Quantum Max Cut on a graph with 7 vertices and 18 edges

On 7 qubits, hᵢⱼ = (1 − SWAPᵢⱼ)/2 projects on a singlet. Bound the top eigenvalue λ of Σ hᵢⱼ over the 18 edges 1–2, 1–4, 1–5, 1–7, 2–3, 2–4, 2–5, 2–6, 2–7, 3–4, 3–5, 3–7, 4–5, 4–6, 4–7, 5–6, 5–7, 6–7.

Bounds are rounded outwards (lower ones down, upper ones up). Percentages come from the printed bounds, and the share of λ that the matching achieves is rounded down.

Any state's score bounds λ from below. A maximum cut, {1,3,6,7} | {2,4,5}, misses 1–7, 2–4, 2–5, 3–7, 4–5, 6–7, and scores 12/2 as a product state. Singlets on the matching 1–7, 2–6, 3–4 leave 1/4 on the other edges, and score 3 + 15/4 = 6.75.

From above, a star of d edges has Σh ≤ (d+1)/2, so the positive parts of 2⟨h⟩ − 1 form a fractional matching. Its dual, yᵢ + yⱼ ≥ 1 with y = 1/2 on every vertex, gives λ ≤ (18 + 3.5)/2 = 10.75.

Squares of Hermitian operators are nonnegative, and expand by h² = h and {hᵢⱼ, hᵢₖ} = (hᵢⱼ + hᵢₖ − hⱼₖ)/2. Images are under the 144 symmetries generated by (5 7), (4 5), (3 6), (2 4) and (1 3).
  (9 − 4(h₁₂ + h₁₄ + h₁₅ + h₁₇))² = 81 − 32(h₁₂ + h₁₄ + h₁₅ + h₁₇) − 8(h₂₄ + h₂₅ + h₂₇ + h₄₅ + h₄₇ + h₅₇), weight 1, 3 images
  (9 − 4(h₁₂ + h₂₃ + h₂₄ + h₂₅ + h₂₆ + h₂₇))² ≤ 81 − 16(h₁₂ + h₂₃ + h₂₄ + h₂₅ + h₂₆ + h₂₇) − 8(h₁₄ + h₁₅ + h₁₇ + h₃₄ + h₃₅ + h₃₇ + h₄₅ + h₄₆ + h₄₇ + h₅₆ + h₅₇ + h₆₇) (non-edges dropped), weight 1, 4 images
The weighted sum is ≥ 0, with constant 3×81 + 4×81 = 567. Dropping non-edges, each coefficient of −h should reach 72:
  12 edges like 1–2: 32 + 16 + 3×8 = 72
  2–4, 2–5, 2–7, 4–5, 4–7, 5–7: 5×8 + 2×16 = 72
So λ ≤ 567/72 = 7.875.

Diagonalization certifies 7.49999 ≤ λ ≤ 7.50001. Measured from the lower end, the stars are 43% off and these squares 5.0%. At level k of a hierarchy, a semidefinite program finds the best sum of squares of degree-k polynomials in Paulis or swaps:
  Pauli level 1 (3 moments): λ ≤ 9.3751, 25% off
  swap level 1 (8 moments): λ ≤ 7.8246, 4.3% off
  Pauli level 2 (8 moments): λ ≤ 7.8195, 4.3% off
  swap level 2 (12 moments, 0.1 s): λ ≤ 7.50001, <0.001% off

Uncertified ⟨h⟩ at swap level 1 (in brackets, one of several top eigenstates, symmetrized), for one edge of each symmetry class: 0.55 (0.50) on 1–2, 0.21 (0.25) on 2–4. The relaxation puts 7.824 on the 21 pairs within {1…7}, where a total spin ≥ 1/2 allows (7 − 1)(7 + 3)/8 = 7.5. That constraint alone gives 7.50001, closing over 99% of the gap.

Total spin 7/2 scores 0. For each lower total spin S, the top eigenvalue, and its bound from swap level 1 with ⟨hS²⟩ = S(S+1)⟨h⟩ imposed:
  S = 5/2, irrep [6,1], dimension 7 − 1 = 6: 3.5; bound 3.501
  S = 3/2, irrep [5,2], dimension 21 − 7 = 14: 6; bound 6.001
  S = 1/2, irrep [4,3], dimension 35 − 21 = 14: 7.5; bound 7.501
Only S = 1/2 has a bound reaching λ.

By the printed squares alone, the matching achieves 6.75/7.875 ≥ 85.7% of λ.